A rational local energy for a linear-plus-quadratic potential in four dimensions

(a) A particle in four dimensions has H = −∇² + V with V = r²/4 + r (ħ²/2m = 1). E₀ is its lowest energy. Bound E₀ by Barta's inequality, with a polynomial factor in the positive function, and by a trial state.
(b) As in (a), with V = r²/2 + r.
(c) As in (a), with V = 2r² + r.

Bounds are rounded outwards (lower ones down, upper ones up). Gaps and percentages come from the rounded numbers as printed.

(a) The ground state has no node, so work among radial states. Here ∇²ψ = ψ″ + 3ψ′/r, with weight r³.

If ψ > 0 and U = Hψ/ψ, the energy of any gψ is ∫ψ²(g′² + Ug²) with the same weight, so E₀ ≥ inf U.

Take ψ = φ = e^(−r). Then
  ψ′/φ = −1
  ∇²ψ/φ = 1 − 3/r
  U = r²/4 + r − 1 + 3/r
  r(U − 3) = r³/4 + r² − 4r + 3 = (r − 4/3)²(r/4 + 5/3) + 1/27 ≥ 0
so E₀ ≥ 3.

Take ψ = (1 + 3r/2)φ with φ = e^(−3r/2). Then
  ψ′/φ = −9r/4
  ∇²ψ/φ = 27r/8 − 9
  U = (3r³/8 + 7r²/4 − 19r/8 + 9)/(1 + 3r/2)
  (3r + 2)(U − 13/4) = 3r³/4 + 7r²/2 − 29r/2 + 23/2 = (r − 4/3)²(3r/4 + 83/24) + (49/24)(r − 34/21)² ≥ 0
so E₀ ≥ 13/4 = 3.25.

Take ψ = (1 + r/4 + 5r²/2)φ with φ = e^(−9r/4). Then
  ψ′/φ = −45r²/8 + 71r/16 − 2
  ∇²ψ/φ = 405r²/32 − 2439r/64 + 89/4 − 6/r
  U = (5r⁴/8 + 41r³/16 − 389r²/32 + 2503r/64 − 89/4 + 6/r)/(1 + r/4 + 5r²/2)
  r(10r² + r + 4)(U − 7/2) = 5r⁵/2 + 41r⁴/4 − 669r³/8 + 2447r²/16 − 103r + 24 = (r − 7/4)²[(r − 1/2)²(5r/2 + 11/2) + 16(r − 5/8)² + 3r/32 + 9/64] + r²/4 + 37r/512 + 223/1024 ≥ 0
so E₀ ≥ 7/2 = 3.5.

Upper bound. The mean energy of any trial state is at least E₀. The state ψ = e^(−a²r²/2) has ⟨rⁿ⁺²⟩/⟨rⁿ⟩ = (n + 4)/(2a²) and ⟨r⟩ = 3√π/(4a), and kinetic energy 2a². So ⟨H⟩ = 2a² + 1/(2a²) + 3√π/(4a), which has a minimum near a = 0.855, and a = 17/20 gives E₀ ≤ 289/200 + 200/289 + 15√π/17 < 3.701.

So 3.500 ≤ E₀ ≤ 3.701, a gap of 5.4% of the zero-point energy. Numerically (uncertified) E₀ ≈ 3.6981. On the same scale the lower bounds 3.000, 3.250 and 3.500 miss it by 19%, 12% and 5.4%, and the upper by 0.078%.

(b) Take ψ = φ = e^(−r). Then
  ψ′/φ = −1
  ∇²ψ/φ = 1 − 3/r
  U = r²/2 + r − 1 + 3/r
  r(U − 27/8) = r³/2 + r² − 35r/8 + 3 = (r − 7/6)²(r/2 + 13/6) + 11/216 ≥ 0
so E₀ ≥ 27/8 = 3.375.

Take ψ = (1 + 3r/2)φ with φ = e^(−3r/2). Then
  ψ′/φ = −9r/4
  ∇²ψ/φ = 27r/8 − 9
  U = (3r³/4 + 2r² − 19r/8 + 9)/(1 + 3r/2)
  (3r + 2)(U − 11/3) = 3r³/2 + 4r² − 63r/4 + 32/3 = (3/2)r(r − 1)² + 7(r − 69/56)² + 53/1344 ≥ 0
so E₀ ≥ 11/3 > 3.666.

Take ψ = (1 + r/2 + 7r²/2)φ with φ = e^(−5r/2). Then
  ψ′/φ = −35r²/4 + 23r/4 − 2
  ∇²ψ/φ = 175r²/8 − 465r/8 + 28 − 6/r
  U = (7r⁴/4 + 15r³/4 − 167r²/8 + 473r/8 − 28 + 6/r)/(1 + r/2 + 7r²/2)
  r(7r² + r + 2)(U − 81/20) = 7r⁵/2 + 15r⁴/2 − 701r³/10 + 571r²/5 − 641r/10 + 12 = (r − 8/5)²[(r − 1/2)²(7r/2 + 71/5) + 8(r − 3/8)² + 21r/200 + 1/80] + 273r²/2000 + 129r/1250 ≥ 0
so E₀ ≥ 81/20 = 4.05.

Upper bound, from the last function. Averaging over the normalized φ², ⟨rⁿ⁺¹⟩/⟨rⁿ⟩ = (n + 4)/5, so ⟨r⟩ = 4/5, ⟨r²⟩ = 4/5, ⟨r³⟩ = 24/25, ⟨r⁴⟩ = 168/125, ⟨r⁵⟩ = 1344/625 and ⟨r⁶⟩ = 12096/3125. Then
  norm = ⟨49r⁴/4 + 7r³/2 + 29r²/4 + r + 1⟩ = 2058/125 + 84/25 + 29/5 + 4/5 + 1 = 3428/125
  kinetic = ⟨1225r⁴/16 − 805r³/8 + 1089r²/16 − 23r + 4⟩ = 1029/10 − 483/5 + 1089/20 − 92/5 + 4 = 927/20
  potential = ⟨49r⁶/8 + 14r⁵ + 57r⁴/8 + 31r³/4 + 3r²/2 + r⟩ = 74088/3125 + 18816/625 + 1197/125 + 186/25 + 6/5 + 4/5 = 227593/3125
and E₀ ≤ (927/20 + 227593/3125)/(3428/125) < 4.346.

So 4.050 ≤ E₀ ≤ 4.346, a gap of 6.9% of the zero-point energy. Numerically (uncertified) E₀ ≈ 4.3106. On the same scale the lower bounds 3.375, 3.666 and 4.050 miss it by 22%, 15% and 6.0%, and the upper by 0.82%.

(c) Take ψ = φ = e^(−2r). Then
  ψ′/φ = −2
  ∇²ψ/φ = 4 − 6/r
  U = 2r² + r − 4 + 6/r
  r(U − 39/8) = 2r³ + r² − 71r/8 + 6 = 2r(r − 5/4)² + 6(r − 1)² ≥ 0
so E₀ ≥ 39/8 = 4.875.

Take ψ = (1 + 2r)φ with φ = e^(−2r). Then
  ψ′/φ = −4r
  ∇²ψ/φ = 8r − 16
  U = (4r³ + 4r² − 7r + 16)/(1 + 2r)
  (2r + 1)(U − 45/8) = 4r³ + 4r² − 73r/4 + 83/8 = 4r(r − 1)² + 12(r − 89/96)² + 47/768 ≥ 0
so E₀ ≥ 45/8 = 5.625.

Take ψ = (1 + r/4 + 31r²/6)φ with φ = e^(−19r/6). Then
  ψ′/φ = −589r²/36 + 229r/24 − 35/12
  ∇²ψ/φ = 11191r²/216 − 5377r/48 + 3413/72 − 35/(4r)
  U = (31r⁴/3 + 17r³/3 − 10705r²/216 + 5425r/48 − 3413/72 + 35/(4r))/(1 + r/4 + 31r²/6)
  r(62r² + 3r + 12)(U − 25/4) = 124r⁵ + 68r⁴ − 8840r³/9 + 2675r²/2 − 3863r/6 + 105 = (r − 9/8)²[124r(r − 1/2)² + 471(r − 5/12)² + 137r/486 + 515/432] + 10919r³/3888 + 4535r²/1728 ≥ 0
so E₀ ≥ 25/4 = 6.25.

Upper bound. The mean energy of any trial state is at least E₀. The state ψ = e^(−a²r²/2) has ⟨rⁿ⁺²⟩/⟨rⁿ⟩ = (n + 4)/(2a²) and ⟨r⟩ = 3√π/(4a), and kinetic energy 2a². So ⟨H⟩ = 2a² + 4/a² + 3√π/(4a), which has a minimum near a = 1.25, and a = 5/4 gives E₀ ≤ 25/8 + 64/25 + 3√π/5 = 1137/200 + 3√π/5 < 6.7485.

So 6.2500 ≤ E₀ ≤ 6.7485, a gap of 7.4% of the zero-point energy. Numerically (uncertified) E₀ ≈ 6.74781. On the same scale the lower bounds 4.8750, 5.6250 and 6.2500 miss it by 28%, 17% and 7.4%, and the upper by 0.010%.